How low can the lattice energy of rigid-ion LaNbS₄ be, over all crystal structures?

Ions are modelled as classical hard spheres with central point charges: La³⁺ of radius 1.15 Å, Nb⁵⁺ of radius 0.65 Å and S²⁻ of radius 1.85 Å. Two ions that don't overlap have the energy Z_i Z_j/r, with r in Å, so the unit is e²/(4πε₀ Å), about 14.4 eV. The radii only define a model, which needn't reproduce a real compound. Bound E₀, the infimum of the Ewald energy per formula unit over all periodic arrangements with the composition LaNbS₄, at any density and with any cell.

Bounds are rounded outwards (lower ones down, upper ones up). Gaps come from the printed bounds.

Onsager spreads each charge over its ion's surface. By Newton's theorem no pair energy changes, and the total with the self-energies Z²/(2R) is a nonnegative field energy. So E₀ ≥ −(9/1.15 + 25/0.65 + 16/1.85)/2 ≈ −(7.8261 + 38.4615 + 8.6486)/2 ≥ −27.5. Shells of like sign may overlap, since that only lowers their repulsion. So the cations' shells can grow by δ if the anions' shrink by δ. The best δ solves 9/(1.15 + δ)² + 25/(0.65 + δ)² = 16/(1.85 − δ)², and δ = 0.79 gives E₀ ≥ −(9/1.94 + 25/1.44 + 16/1.06)/2 ≈ −(4.6392 + 17.3611 + 15.0943)/2 ≥ −18.55.

The contact distances are La–La 2.3, La–Nb 1.8, La–S 3, Nb–Nb 1.3, Nb–S 2.5, S–S 3.7, and the radius ratios are 0.62 and 0.35. Each structure type (or its antitype) below has its free parameters tuned within a range and is shrunk until ions touch. Only the nearest shells are listed.
type | S around La | S around Nb | touching, to 0.5% | volume (Å³) | E, at most
zircon (c/a = 0.96) | 4 at 3.00, 4 at 3.47 | 4 at 2.50, 4 at 4.94 | La–S, Nb–S, S–S | 211 | −13.85
TlAlF₄ (c/a = 1.71) | 8 at 4.14, 8 at 5.18 | 6 at 2.62, 16 at 5.85 | S–S | 245 | −13.53
The first is I4₁/amd (origin choice 1) with a = 9.589 and c/a = 0.959, La at (0, 0, 0), Nb at (0, 0, 1/2), S at (0, 0.194, 0.318).
The zircon type lies 4.7 above the better smearing bound. No shells overlap in it, so all of that is field energy.

More generally, replace each pair energy by a smooth h_ij(r) that is no larger beyond contact. If the matrix of Fourier transforms ĥ_ij(k) is positive semidefinite, the sum of h over all pairs and self-pairs is a sum of squares over k, so E₀ ≥ −[h_LaLa(0) + h_NbNb(0) + 4h_SS(0)]/2. A semidefinite program takes h_ij as a Gaussian-smoothed pair energy plus a polynomial in r² times a Gaussian, and interval arithmetic verifies it. Its dual is the relaxed optimum, a set of neighbour shells (uncertified, and counted only above 0.02 neighbours) that no crystal need have. Gaps are relative to the best lattice energy found.
method | S touching La | S touching Nb | h_LaLa(0), h_NbNb(0), h_SS(0) | lower bound | gap | seconds (per Gaussian width)
ionic radii | – | – | 7.826, 38.462, 2.162 | −27.5 | 99% | –
shifted radii | – | – | 4.639, 17.361, 3.774 | −18.55 | 34% | –
degree 3 | 4.15 | 8.22 | 3.512, 12.189, 3.962 | −15.78 | 14% | 0.5
degree 7 | 4.17 | 7.42 | 3.608, 12.541, 3.668 | −15.42 | 11% | 1.1
degree 15 | 4.18 | 7.32 | 3.597, 12.498, 3.665 | −15.38 | 11% | 2.3
degree 23 | 4.18 | 7.32 | 3.597, 12.498, 3.665 | −15.38 | 11% | 4.5
So −15.38 ≤ E₀ ≤ −13.85.

nearest shells | relaxed optimum | zircon type
La around La | 6.38 at 5.48, 1.43 at 6.63 | 4 at 5.32, 8 at 8.19
Nb around La | 2.75 at 4.99, 2.71 at 7.89 | 2 at 4.60, 4 at 5.32
S around La | 4.18 at 3.00, 11.1 at 5.42 | 4 at 3.00, 4 at 3.47
Nb around Nb | 9.4 at 4.51, 3.41 at 5.50 | 4 at 5.32, 8 at 8.19
S around Nb | 7.32 at 2.50, 24.5 at 4.92 | 4 at 2.50, 4 at 4.94
S around S | 12.4 at 3.70, 11.7 at 5.58 | 2 at 3.71–3.72, 4 at 4.17
Without the hard cores between like charges, the bound falls to −16.62, and the optimum has S–S pairs at 2.81.